An exciton in a polarizable monolayer in a magnetic field

The Rytova–Keldysh attraction with screening length r₀ = 25 is v = ∫₀^∞ e^(−t) dt/√(r² + 625t²). In excitonic units the relative motion in the continuum plane has H = −½∇² + V, with V = −v + 0.005r² for equal masses and zero pseudomomentum in a field B = 0.2. Enclose E, the lowest level with angular momentum m = 1.

Bounds are rounded outwards (lower ones down, upper ones up), and coefficients so as to lower each tangent and raise the parabola. Gaps and percentages come from the printed numbers.

On radial functions, with measure r dr, H = −½(d²/dr² + (1/r)d/dr) + 0.5/r² + V. Near 0, v ≈ 0.04 ln(28.07/r) + 0.0016r, and far out v ≈ 1/r − 625/r³. Since V ≥ −1/r, the Coulomb level with no nodes, n = 3/2, gives E ≥ −1²/(2·1.5²) = −2/9. V is convex in 1/r, so it lies above its tangent at r = 3.7, 0.1542 − 0.6369/r. Hence E ≥ 0.1542 − 0.6369²/(2·1.5²) ≥ 0.064. V is concave in r², so it lies below the parabola −0.0983 + 0.005936r² that touches at r = 4.3. Its frequency is ω = √0.011872, so E ≤ −0.0983 + 2ω ≤ 0.1197.

The positive function ψ = r (r + 65)^(468) exp(−7.224r) has
  Hψ/ψ = V − 26.093088 + 0.036/r + 3391.632/(r + 65) − 109278/(r + 65)².
Interval arithmetic shows that this exceeds 0.112 everywhere, so by Barta's theorem E does too.
Some values, each from the unrounded v:
r | r·v | V | tangent | parabola | Hψ/ψ
0.1 | 0.0226 | −0.226 | −6.21 | −0.0982 | 0.355
0.4 | 0.0683 | −0.170 | −1.44 | −0.0974 | 0.138
1 | 0.135 | −0.130 | −0.483 | −0.0924 | 0.115
2 | 0.217 | −0.0886 | −0.164 | −0.0746 | 0.114
3 | 0.281 | −0.0488 | −0.0581 | −0.0449 | 0.114
4 | 0.334 | −0.00357 | −0.00503 | −0.00332 | 0.114
6 | 0.419 | 0.110 | 0.0481 | 0.115 | 0.115
10 | 0.538 | 0.446 | 0.0905 | 0.495 | 0.151
20 | 0.705 | 1.96 | 0.122 | 2.28 | 0.650

Temple's E ≥ ⟨H⟩ − variance/(ρ − ⟨H⟩) needs a floor ρ under all but one level of m = 1. The tangent at r = 5, with n = 5/2, gives 0.3329 − 1.42²/(2·2.5²) ≥ 0.1715. Counting nodes in a staircase below V gives ρ = 0.317. The trial φ = r (1 + 0.66r)exp(−0.66r) has Hφ = r (0.8712 − 0.143748r)exp(−0.66r) + Vφ, so ⟨H⟩ ≈ 0.108900 − 0.086913 + 0.100436 = 0.122423, the first term being kinetic, with variance 0.00399. Subtracting 0.00399/0.195 gives E ≥ 0.101.

Lehmann's and Ritz's bounds from r (1 + αr)exp(−αr), with a geometric sequence of α chosen afresh in each row. The moments (uncertified) are Ritz's, and the variance is that of the mixture with the highest Temple bound. Gaps are relative to the last ⟨v⟩.
functions | first α | ratio | ⟨r⟩ | ⟨v⟩ | variance | lower | upper | gap/⟨v⟩ | seconds, given the α
1 | 0.66 | – | 4.09 | 0.0869 | 0.0040 | 0.101 | 0.123 | 0.25 | 0.009
2 | 0.75 | 1.3 | 4.14 | 0.0858 | 0.0013 | 0.1110 | 0.1175 | 0.075 | 0.01
3 | 0.88 | 1.2 | 4.06 | 0.0863 | 4.1e-4 | 0.1133 | 0.1154 | 0.024 | 0.02
5 | 0.7 | 1.2 | 4.02 | 0.0864 | 1.6e-4 | 0.11423 | 0.11454 | 0.0036 | 0.02
8 | 0.5 | 1.2 | 4.02 | 0.0864 | 3.0e-6 | 0.114421 | 0.114436 | 1.7e-4 | 0.03
12 | 0.7 | 1.2 | 4.02 | 0.0864 | 4.6e-7 | 0.1144324 | 0.1144341 | 2.0e-5 | 0.04
17 | 0.4 | 1.2 | 4.02 | 0.0864 | 1.5e-8 | 0.114433733 | 0.114433803 | 8.1e-7 | 0.05

So 0.114433733 ≤ E ≤ 0.114433803. Half of the variance comes from r < 4.3 with one function, and from r < 7.4 with 17. Relative to ⟨v⟩, the earlier lower bounds fall short of the best upper one by 390% (Coulomb), 58% (tangent) and 2.8% (Barta).

Varying B:
B | tangent | parabola | lower | upper
0.07 | −0.01709 | 0.0059 | 0.000774 | 0.000782
0.14 | 0.0249 | 0.0654 | 0.060251 | 0.060253
0.2 | 0.064 | 0.1197 | 0.114433 | 0.114434
0.28 | 0.118 | 0.194 | 0.188743 | 0.188747
0.56 | 0.3144 | 0.4618 | 0.456539 | 0.456543